The transverse-field Ising model on a Möbius ladder with 4 rungs, at Γ = 0.5

With Pauli matrices on 8 sites, H = C − Γ Σ Xᵢ and C = Σ J ZᵢZⱼ over 12 bonds:
J = 2 on 1–5, 2–6, 3–7, 4–8
J = −1 on 1–2, 1–8, 2–3, 3–4, 4–5, 5–6, 6–7, 7–8
Bound the lowest energy E₀.

Bounds are rounded outwards (lower ones down, upper ones up), and the values g(b) are rounded down before they are summed. Errors come from the printed bounds.

C is least, −12, in 8 configurations, such as {1,2,3,4} down, which frustrates 1–8, 4–5. So −12 − 8×0.5 = −16 ≤ E₀ ≤ −12. Give each site half of its bonds' energy, of size at most ½Σ|J|. Xᵢ anticommutes with that, so E₀ ≥ −8×√(0.5² + 2²) ≥ −16.493. That ignores frustration. Sharing out only 0.3C, and bounding the rest by C's minimum, E₀ ≥ −0.7×12 − 8×√(0.5² + 0.6²) ≥ −14.649.

No off-diagonal element is positive, so E₀ ≥ min Hψ/ψ over configurations, for any ψ > 0 (Barta). Take ψ = r^(C/2) with r = 0.61. If flipping site i raises C by 2bᵢ, then Hψ/ψ = Σ g(bᵢ) with g(b) = −b/2 − 0.5×0.61ᵇ, which is at least −2.07 at b = 4, −1.187 at 2, −0.5 at 0, −0.344 at −2, −1.612 at −4. The worst configuration at each value of C:
C | configurations | down spins of the worst | Hψ/ψ
−12 | 8 | {1,2,3,4} | 4g(4) + 4g(2) ≥ −13.028
−8 | 16 | {1,2,3} | 4g(4) + 2g(2) + 2g(−2) ≥ −11.342
−4 | 56 | {1,2,4} | g(4) + 4g(2) + 2g(0) + g(−4) ≥ −9.43
0 | 98 | {1,2,3,5} | 2g(4) + 2g(2) + 2g(−2) + 2g(−4) ≥ −10.426
4 | 48 | {1,2,4,6} | 2g(2) + 2g(0) + 2g(−2) + 2g(−4) ≥ −7.286
8 | 28 | {1,3,5} | g(4) + g(0) + 2g(−2) + 4g(−4) ≥ −9.706
16 | 2 | {1,3,5,7} | 8g(−4) ≥ −12.896
So Barta's bound is E₀ ≥ −13.028.

The eigenvector certifies −12.59742 ≤ E₀ ≤ −12.59741. It has mean X ≈ 0.29, and weight ≈ 0.88 on the 8 minima of C. Optimized Barta and Rayleigh bounds, with sizes counted after symmetry, and errors from that upper end relative to the 0.59741 that it gains below −12:
  log ψ ∝ C (1 parameter): −13.019 (71%) and −12.570 (4.6%)
  a weight per bond (2 parameters): −12.751 (26%) and −12.570 (4.6%)
  + ZᵢZⱼ at distance 2 (4 parameters): −12.608 (1.8%) and −12.582 (2.6%)
  + any function of each bᵢ (5 parameters): −12.6058 (1.4%) and −12.5941 (0.55%)
Minimizing ⟨H⟩ subject only to ⟨O†O⟩ ≥ 0 needs no enumeration. It gives −14.060 (245%; 13 moments) with O spanned by 1 and single Paulis, −14.060 (245%; 23 moments) with bond ZZ too and −13.957 (228%; 109 moments, 0.1 s) with all bond strings.

The two simple lower bounds at other fields, each retuned, with wC shared out among the sites and the rest bounded by C's minimum:
Γ | w | anticommutation ≥ | r | Barta ≥ | E₀ ≤
0.25 | 0.15 | −13.33 | 0.52 | −12.35 | −12.15
1 | 0.55 | −17.30 | 0.713 | −15.07 | −14.18
3 | 1 | −28.85 | 0.8617 | −27.53 | −26.16
10 | 1 | −81.59 | 0.9525 | −81.22 | −80.60